Driven Jaynes–Cummings model with a Kerr term: lowest level of a sector

A doublet (σz = ±1, σ₊ = σ₋† = |↑⟩⟨↓|) couples to an untruncated oscillator a. In units of a's quantum,
H = a†a + 0.5σz + 0.02a†²a² + 0.4(aσ₊ + a†σ₋) + 0.25(σ₊ + σ₋).
Enclose the lowest energy E among the states that H connects to |0,↓⟩ (no quanta).

Bounds are rounded outwards (lower ones down, upper ones up). Gaps, misses and percentage errors come from the printed numbers.

aσ₊ annihilates |0,↓⟩, and σ₊ and a†σ₋ alternately generate |0,↓⟩, |0,↑⟩, |1,↓⟩, |1,↑⟩, |2,↓⟩, …. In this chain d(n) = ⟨n|H|n⟩ and β(n) = ⟨n−1|H|n⟩², counting sites from 0.
|j,↓⟩: d(2j) = 0.02j² + 0.98j − 0.5, β(2j) = 0.16j.
|j,↑⟩: d(2j+1) = 0.02j² + 0.98j + 0.5, β(2j+1) = 0.0625.
Thus d = −0.5, 0.5, 0.5, 1.5, 1.54, 2.54, 2.62, 3.62, … and β = 0, 0.0625, 0.16, 0.0625, 0.32, 0.0625, 0.48, 0.0625, ….

For any weight q > 0, a link can lower the energy by at most qψ(n)² + (β/q)ψ(n−1)², by a completed square. So H ≥ diag R, with R(n) = d(n) − q(n) − β(n+1)/q(n+1) and q(0) = 0. The weights q(2j) = 0.625j and q(2j+1) = 0.625 give
R(2j) = 0.02j² + 0.98j − 0.5 − 0.625j − 0.1 = 0.02j² + 0.355j − 0.6,
R(2j+1) = 0.02j² + 0.98j + 0.5 − 0.625 − 0.256 = 0.02j² + 0.98j − 0.381.
So R = −0.6, −0.381, −0.225, 0.619, 0.19, … and E ≥ R(0) = −0.6.

Now keep sites 0 to 3 exact. For the tail, q(2j) = j and q(2j+1) = 1.25 give
R(2j) = 0.02j² + 0.98j − 0.5 − j − 0.05 = 0.02j² − 0.02j − 0.55,
R(2j+1) = 0.02j² + 0.98j + 0.5 − 1.25 − 0.16 = 0.02j² + 0.98j − 0.91.
Beyond site 3, R(n) ≥ R(4) = −0.51 ≥ x = −0.5685, so there the pivots of H − x, eliminated inwards by p(n) = d(n) − x − β(n+1)/p(n+1), are at least q(n). From q(4) = 2, rounding down:
p(3): 2.0685 − 0.32/2 → 1.9085
p(2): 1.0685 − 0.0625/1.9085 → 1.0357
p(1): 1.0685 − 0.16/1.0357 → 0.914
p(0): 0.0685 − 0.0625/0.914 → 0.0001
All are positive, so E ≥ −0.5685. The state ψ = (100, −27, 11, −1) has Σψ² = 10851 and Σdψ² = −5000 + 364.5 + 60.5 + 1.5 = −4573.5, and the links subtract 2(2700√0.0625 + 297√0.16 + 11√0.0625) ≥ 1593.1, so ⟨H⟩ ≤ (−4573.5 − 1593.1)/10851 ≤ −0.5682.

The coupling lowers the level by S = d(0) − E ≈ 0.0684. Each row is a separate certificate, whose pivots keep more digits than the worked ones.
last site kept | lower (pivots) | upper (chain cut there) | gap/S | time
1 | −0.5688 | −0.5590 | 0.14 | 3 ms
2 | −0.56857 | −0.56806 | 0.0075 | 3 ms
3 | −0.568389 | −0.568362 | 3.9e-4 | 4 ms
4 | −0.56838784 | −0.56838718 | 9.6e-6 | 4 ms
5 | −0.568387459 | −0.568387444 | 2.2e-7 | 2 ms

The bound −0.6 misses by 46% of S, of which 61% is ⟨R⟩ − R(0) and 39% the dropped squares. Uncertified, ⟨a†a⟩ ≈ 0.0105 and ⟨σz⟩ ≈ −0.862.

Second-order perturbation theory about site 0 gives −0.5 − 0.0625/1 ≈ −0.56250, which is too high by 8.6% of S. Fourth order adds (0.0625/1²)(0.0625/1 − 0.16/1) ≈ −0.00609, and the sum, −0.56859, is too low by 0.30% of S.

With the couplings scaled by λ, new round weights, and the miss and S taken from each row's upper bound:
λ | bound from the least R | E | its miss/S
0.25 | −0.50625 | [−0.50394, −0.50393] | 59%
0.5 | −0.52500 | [−0.51601, −0.51600] | 56%
1.5 | −0.6875 | [−0.6679, −0.6678] | 12%
2 | −0.9000 | [−0.8212, −0.8211] | 25%
3 | −1.540 | [−1.259, −1.258] | 37%